Temple's inequality for a quadratic-plus-quartic potential in two dimensions

(a) A particle in two dimensions has H = −∇² + V with V = r⁴/10 + r²/4 (ħ²/2m = 1). E₀ is its lowest energy with angular momentum ℓ = 1. Enclose E₀ from the mean and variance of H in simple states, with a proved bound on the next level.
(b) As in (a), with V = r⁴/10 + r²/2.
(c) As in (a), with V = r⁴/10 + r².

Bounds are rounded outwards (lower ones down, upper ones up), ρ is rounded down, and energy variances are rounded up. Gaps and percentages come from the rounded numbers as printed.

(a) Writing ψ = re^(iθ)f(r) makes f a radial function in 4 dimensions, with ∇²f = f″ + 3f′/r and weight r³.

Let E₁ be the next level in this sector. The harmonic potential V₀ = r² has levels eₙ = 4n + 4. Since
  V − V₀ + 45/32 = r⁴/10 − 3r²/4 + 45/32 = (1/10)(r² − 15/4)² ≥ 0
min–max gives E₁ ≥ 8 − 45/32 = 211/32.

If E₁ ≥ ρ, then (H − E₀)(H − ρ) ≥ 0, so a state of mean energy η < ρ and variance σ² gives Temple's bounds η − σ²/(ρ − η) ≤ E₀ ≤ η. Take ρ = 13/2.

For f = φ = e^(−r²/2), (H − 4)f = (r⁴/10 − 3r²/4)φ. Averaging over the normalized φ², ⟨rⁿ⁺²⟩/⟨rⁿ⟩ = (n + 4)/2, so ⟨r²⟩ = 2, ⟨r⁴⟩ = 6, ⟨r⁶⟩ = 24 and ⟨r⁸⟩ = 120. Then
  (f, (H − 4)f) = ⟨r⁴/10 − 3r²/4⟩ = 3/5 − 3/2 = −9/10
  ‖(H − 4)f‖² = ⟨r⁸/100 − 3r⁶/20 + 9r⁴/16⟩ = 6/5 − 18/5 + 27/8 = 39/40
so η = 4 − 9/10 = 31/10 and σ² = 39/40 − (9/10)² = 33/200. Thus E₀ ≥ 31/10 − (33/200)/(13/2 − 31/10) = 415/136 > 3.051.

So 3.051 ≤ E₀ ≤ 3.100, a gap of 1.6% of the height above the bottom of the well. Numerically (uncertified) E₀ ≈ 3.0748. On the same scale the lower bound misses it by 0.77%, and the upper by 0.82%. By Eckart's inequality this state has a squared overlap of at least (ρ − η)/(ρ − E₀) ≥ (17/5)/(13/2 − 3.051) ≥ 0.985 with the true one.

(b) The harmonic potential V₀ = r² has levels eₙ = 4n + 4. Since
  V − V₀ + 5/8 = r⁴/10 − r²/2 + 5/8 = (1/10)(r² − 5/2)² ≥ 0
min–max gives E₁ ≥ 8 − 5/8 = 59/8.

Take ρ = 59/8.

For f = (1 + 4r²/15)φ with φ = e^(−2r²/3), (H − 4)f = (2r⁶/75 − 13r⁴/54 + r²/2 − 4/5)φ. Averaging over the normalized φ², ⟨rⁿ⁺²⟩/⟨rⁿ⟩ = 3(n + 4)/8, so ⟨r²⟩ = 3/2, ⟨r⁴⟩ = 27/8, ⟨r⁶⟩ = 81/8, ⟨r⁸⟩ = 1215/32, ⟨r¹⁰⟩ = 10935/64 and ⟨r¹²⟩ = 229635/256. Then
  ‖f‖² = ⟨16r⁴/225 + 8r²/15 + 1⟩ = 6/25 + 4/5 + 1 = 51/25
  (f, (H − 4)f) = ⟨8r⁸/1125 − 76r⁶/2025 − 29r⁴/270 + 43r²/150 − 4/5⟩ = 27/100 − 19/50 − 29/80 + 43/100 − 4/5 = −337/400
  ‖(H − 4)f‖² = ⟨4r¹²/5625 − 26r¹⁰/2025 + 6169r⁸/72900 − 1913r⁶/6750 + 343r⁴/540 − 4r²/5 + 16/25⟩ = 5103/8000 − 351/160 + 6169/1920 − 5739/2000 + 343/160 − 6/5 + 16/25 = 17827/48000
so η = 4 + (−337/400)/(51/25) = 2927/816 and σ² = (17827/48000)/(51/25) − (337/816)² < 0.0115. Thus E₀ ≥ 2927/816 − 0.0115/(59/8 − 2927/816) > 3.5839.

So 3.5839 ≤ E₀ ≤ 3.5871, a gap of 0.089% of the height above the bottom of the well. Numerically (uncertified) E₀ ≈ 3.58593. On the same scale the lower bound misses it by 0.057%, and the upper by 0.033%. By Eckart's inequality this state has a squared overlap of at least (ρ − η)/(ρ − E₀) ≥ (3091/816)/(59/8 − 3.5839) ≥ 0.99917 with the true one.

(c) The harmonic potential V₀ = 16r²/9 has levels eₙ = (4/3)(4n + 4). Since
  V − V₀ + 14/9 = r⁴/10 − 7r²/9 + 14/9 = (7/72)(r² − 4)² + r⁴/360 ≥ 0
min–max gives E₁ ≥ 32/3 − 14/9 = 82/9.

Take ρ = 82/9.

For f = φ = e^(−3r²/5), (H − 24/5)f = (r⁴/10 − 11r²/25)φ. Averaging over the normalized φ², ⟨rⁿ⁺²⟩/⟨rⁿ⟩ = 5(n + 4)/12, so ⟨r²⟩ = 5/3, ⟨r⁴⟩ = 25/6, ⟨r⁶⟩ = 125/9 and ⟨r⁸⟩ = 3125/54. Then
  (f, (H − 24/5)f) = ⟨r⁴/10 − 11r²/25⟩ = 5/12 − 11/15 = −19/60
  ‖(H − 24/5)f‖² = ⟨r⁸/100 − 11r⁶/125 + 121r⁴/625⟩ = 125/216 − 11/9 + 121/150 = 881/5400
so η = 24/5 − 19/60 = 269/60 and σ² = 881/5400 − (19/60)² = 679/10800. Thus E₀ ≥ 269/60 − (679/10800)/(82/9 − 269/60) = 5319/1190 > 4.46974.

For f = (1 + r²/5)φ with φ = e^(−3r²/4), (H − 4)f = (r⁶/50 − 3r⁴/20 + 7r²/20 + 2/5)φ. Averaging over the normalized φ², ⟨rⁿ⁺²⟩/⟨rⁿ⟩ = (n + 4)/3, so ⟨r²⟩ = 4/3, ⟨r⁴⟩ = 8/3, ⟨r⁶⟩ = 64/9, ⟨r⁸⟩ = 640/27, ⟨r¹⁰⟩ = 2560/27 and ⟨r¹²⟩ = 35840/81. Then
  ‖f‖² = ⟨r⁴/25 + 2r²/5 + 1⟩ = 8/75 + 8/15 + 1 = 41/25
  (f, (H − 4)f) = ⟨r⁸/250 − r⁶/100 − 2r⁴/25 + 43r²/100 + 2/5⟩ = 64/675 − 16/225 − 16/75 + 43/75 + 2/5 = 529/675
  ‖(H − 4)f‖² = ⟨r¹²/2500 − 3r¹⁰/500 + 73r⁸/2000 − 89r⁶/1000 + r⁴/400 + 7r²/25 + 4/25⟩ = 1792/10125 − 128/225 + 584/675 − 712/1125 + 1/150 + 28/75 + 4/25 = 7703/20250
so η = 4 + (529/675)/(41/25) = 4957/1107 and σ² = (7703/20250)/(41/25) − (529/1107)² < 0.0036. Thus E₀ ≥ 4957/1107 − 0.0036/(82/9 − 4957/1107) > 4.47709.

So 4.47709 ≤ E₀ ≤ 4.47787, a gap of 0.017% of the height above the bottom of the well. Numerically (uncertified) E₀ ≈ 4.477600. On the same scale the lower bounds 4.46974 and 4.47709 miss it by 0.18% and 0.011%, and the upper bounds 4.48334 and 4.47787 by 0.13% and 0.0060%. By Eckart's inequality the last state has a squared overlap of at least (ρ − η)/(ρ − E₀) ≥ (5129/1107)/(82/9 − 4.47709) ≥ 0.99983 with the true one.